Magnetization curves of an Ising model on the rectangular lattice, with J₁, J₂, J₄ and J₆

The infinite rectangular lattice consists of the integer points (x, y), with metric R² = x² + 2y². Each site has a spin σ = ±1, and H = Σ J σᵢσⱼ, counting each pair once, with couplings labelled by symmetry class.

class | R² | example | pairs per site
1 | 1 | (0,0) to (1,0) | 1
2 | 2 | (0,0) to (0,1) | 1
4 | 4 | (0,0) to (2,0) | 1
6 | 8 | (0,0) to (0,2) | 1

Bound the least energy per site E₀ at each magnetization M from 0 to 1, for (J₁, J₂, J₄, J₆) = (3, 2, 1, 1), (12, −11, 5, 2), (6, −1, 1, 1), (4, 2, 1, −3), (6, 1, −6, 4) and (−3, 2, 3, 1).

With spatial averages M = ⟨σ⟩ and C = ⟨σᵢσⱼ⟩, the energy per site is E = J₁C₁ + J₂C₂ + J₄C₄ + J₆C₆. An inequality that holds in every state of a small cluster can be averaged over all the cluster's symmetry images. That makes it a linear constraint on these moments in any configuration, periodic or not. Below, a, b, c, … are the values on a cluster's sites, in order, and brackets give the classes of their pairs. Coexisting domains of two structures attain the chord between their points (M, E). Kanamori's method proves a chord to be E₀ by writing E minus the chord as a sum of nonnegative terms.

For (3, 2, 1, 1), E = 3C₁ + 2C₂ + C₄ + C₆. A search of periodic cells suggests these structures, with moments (M, C₁, C₂, C₄, C₆):
I: σ = −1 only where x + y ≡ 0 mod 2 (2-site cell); (0, −1, −1, 1, 1); E = −3
II: σ = −1 only where x − y ≡ 0 mod 3 (3-site cell); (1/3, −1/3, −1/3, −1/3, −1/3); E = −7/3
III: σ = +1 everywhere; (1, 1, 1, 1, 1); E = 7

On the pair a (0,0), b (1,0) [in class 1], L₁ = ⟨(1−a)(1−b)⟩ = 1 − 2M + C₁ ≥ 0.
On the straight row a (0,0), b (0,1), c (0,2) [ab, bc in class 2; ac in 6], ⟨(a+b+c)²⟩ = 3 + 4C₂ + 2C₆ ≥ 1, as the sum is odd, so L₂ = 1 + 2C₂ + C₆ ≥ 0.
On (0,0), (1,0), (2,0) [ab, bc in 1; ac in 4], (a+b+c)² ≥ 1 gives L₃ = 1 + 2C₁ + C₄ ≥ 0.
Chord I–II is exact, as E − (2M − 3) = L₁ + L₂ + L₃ ≥ 0.
On (0,0), (0,2) [in class 6], L₄ = ⟨(1−a)(1−b)⟩ = 1 − 2M + C₆ ≥ 0.
On (0,0), (2,0) [in class 4], L₅ = ⟨(1−a)(1−b)⟩ = 1 − 2M + C₄ ≥ 0.
On (0,0), (0,1) [in class 2], L₆ = ⟨(1−a)(1−b)⟩ = 1 − 2M + C₂ ≥ 0.
Chord II–III is exact, as E − (14M − 7) = 3L₁ + L₄ + L₅ + 2L₆ ≥ 0.

So in a field, with energy E − hM, M = 0 for 0 < h < 2, M = 1/3 for 2 < h < 14 and M = 1 for h > 14. A linear program at fixed M also bounds E₀, starting from the range that the one-site moment leaves each term alone (Fréchet's inequalities). The table gives its bound at the M of I and II as larger clusters are admitted, and the worst gap there, relative to the 28/9 by which II beats a random arrangement with the same M, which has E = 7/9.

M | 0 | 1/3 | gap
each term alone (Fréchet) | −7 | −7/3 | 129%
plus L on ≤ 3 sites | −3 | −7/3 | 0

For (12, −11, 5, 2), E = 12C₁ − 11C₂ + 5C₄ + 2C₆. The candidates are:
IV: σ = −1 only where x ≡ 0 mod 2 (2-site cell); (0, −1, 1, 1, 1); E = −16
V: σ = −1 only where x ≡ 0 mod 3 (3-site cell); (1/3, −1/3, 1, −1/3, 1); E = −44/3
III: M = 1, E = 8

On the sites of L₂, (a−b+c)² ≥ 1 gives L₇ = 1 − 2C₂ + C₆ ≥ 0.
Chord IV–V is exact, as E − (4M − 16) = 2L₁ + 5L₃ + 2L₇ + 7(1 − C₂) ≥ 0.
Chord V–III is exact, as E − (34M − 26) = 12L₁ + 5L₅ + 2L₇ + 7(1 − C₂) ≥ 0.
So M = 0 for 0 < h < 4, M = 1/3 for 4 < h < 34 and M = 1 for h > 34. At M = 0 the linear program's bound, with Fréchet's inequalities always kept, drops from −16 to −26 without L₃ and −20 without L₇. No other single L matters there.

For (6, −1, 1, 1), E = 6C₁ − C₂ + C₄ + C₆. The candidates are:
VI: σ = −1 only where 2x + y ≡ 0, 1 mod 4 (4-site cell); (0, −1, 0, 1, −1); E = −6
VII: σ = −1 only where 2x − y ≡ 0, 1 mod 6 (6-site cell); (1/3, −1/3, 1/3, −1/3, −1/3); E = −3
III: M = 1, E = 7

Chord VI–VII is exact, as E − (9M − 6) = 4L₁ + L₃ + (1/2)L₄ + (1/2)L₇ ≥ 0.
Chord VII–III is exact, as E − (15M − 8) = 6L₁ + (1/2)L₄ + L₅ + (1/2)L₇ ≥ 0.
So M = 0 for 0 < h < 9, M = 1/3 for 9 < h < 15 and M = 1 for h > 15. At M = 0 the linear program's bound drops from −6 to −8 without L₃ and −7 without L₇. No other single L matters there.

For (4, 2, 1, −3), E = 4C₁ + 2C₂ + C₄ − 3C₆. The candidates are:
I: M = 0, E = −8
VIII: σ = −1 only where 2x + 3y ≡ 0, 1 mod 6 (6-site cell); (1/3, −1/3, −1/3, −1/3, 1); E = −16/3
III: M = 1, E = 4

Chord I–VIII is exact, as E − (8M − 8) = 2L₁ + L₃ + 2L₆ + 3(1 − C₆) ≥ 0.
Chord VIII–III is exact, as E − (14M − 10) = 4L₁ + L₅ + 2L₆ + 3(1 − C₆) ≥ 0.
So M = 0 for 0 < h < 8, M = 1/3 for 8 < h < 14 and M = 1 for h > 14. At M = 0 the linear program's bound drops from −8 to −10 without L₃. No other single L matters there.

For (6, 1, −6, 4), E = 6C₁ + C₂ − 6C₄ + 4C₆. The candidates are:
VI: M = 0, E = −16
IX: σ = −1 only where 3x + 2y ≡ 0, 1 mod 6 (6-site cell); (1/3, −1/3, −1/3, 1, −1/3); E = −29/3
III: M = 1, E = 5

Chord VI–IX is exact, as E − (19M − 16) = 6L₁ + (1/2)L₂ + (7/2)L₄ + 6(1 − C₄) ≥ 0.
Chord IX–III is exact, as E − (22M − 17) = 6L₁ + 4L₄ + L₆ + 6(1 − C₄) ≥ 0.
So M = 0 for 0 < h < 19, M = 1/3 for 19 < h < 22 and M = 1 for h > 22. At M = 0 the linear program's bound drops from −16 to −17 without L₂. No other single L matters there.

For (−3, 2, 3, 1), E = −3C₁ + 2C₂ + 3C₄ + C₆. The candidates are:
X: σ = −1 only where x + 2y ≡ 0, 1 mod 4 (4-site cell); (0, 0, −1, −1, 1); E = −4
XI: σ = −1 only where x − 2y ≡ 0, 1 mod 6 (6-site cell); (1/3, 1/3, −1/3, −1/3, −1/3); E = −3
III: M = 1, E = 3

On the sites of L₃, (a−b+c)² ≥ 1 gives L₈ = 1 − 2C₁ + C₄ ≥ 0.
Chord X–XI is exact, as E − (3M − 4) = L₂ + (3/2)L₅ + (3/2)L₈ ≥ 0.
Chord XI–III is exact, as E − (9M − 6) = L₄ + (3/2)L₅ + 2L₆ + (3/2)L₈ ≥ 0.
So M = 0 for 0 < h < 3, M = 1/3 for 3 < h < 9 and M = 1 for h > 9. At M = 0 the linear program's bound drops from −4 to −6 without L₂ and −7 without L₈. No other single L matters there.

The searches whose results were kept took 0.01 s, with candidate clusters and inequalities already listed.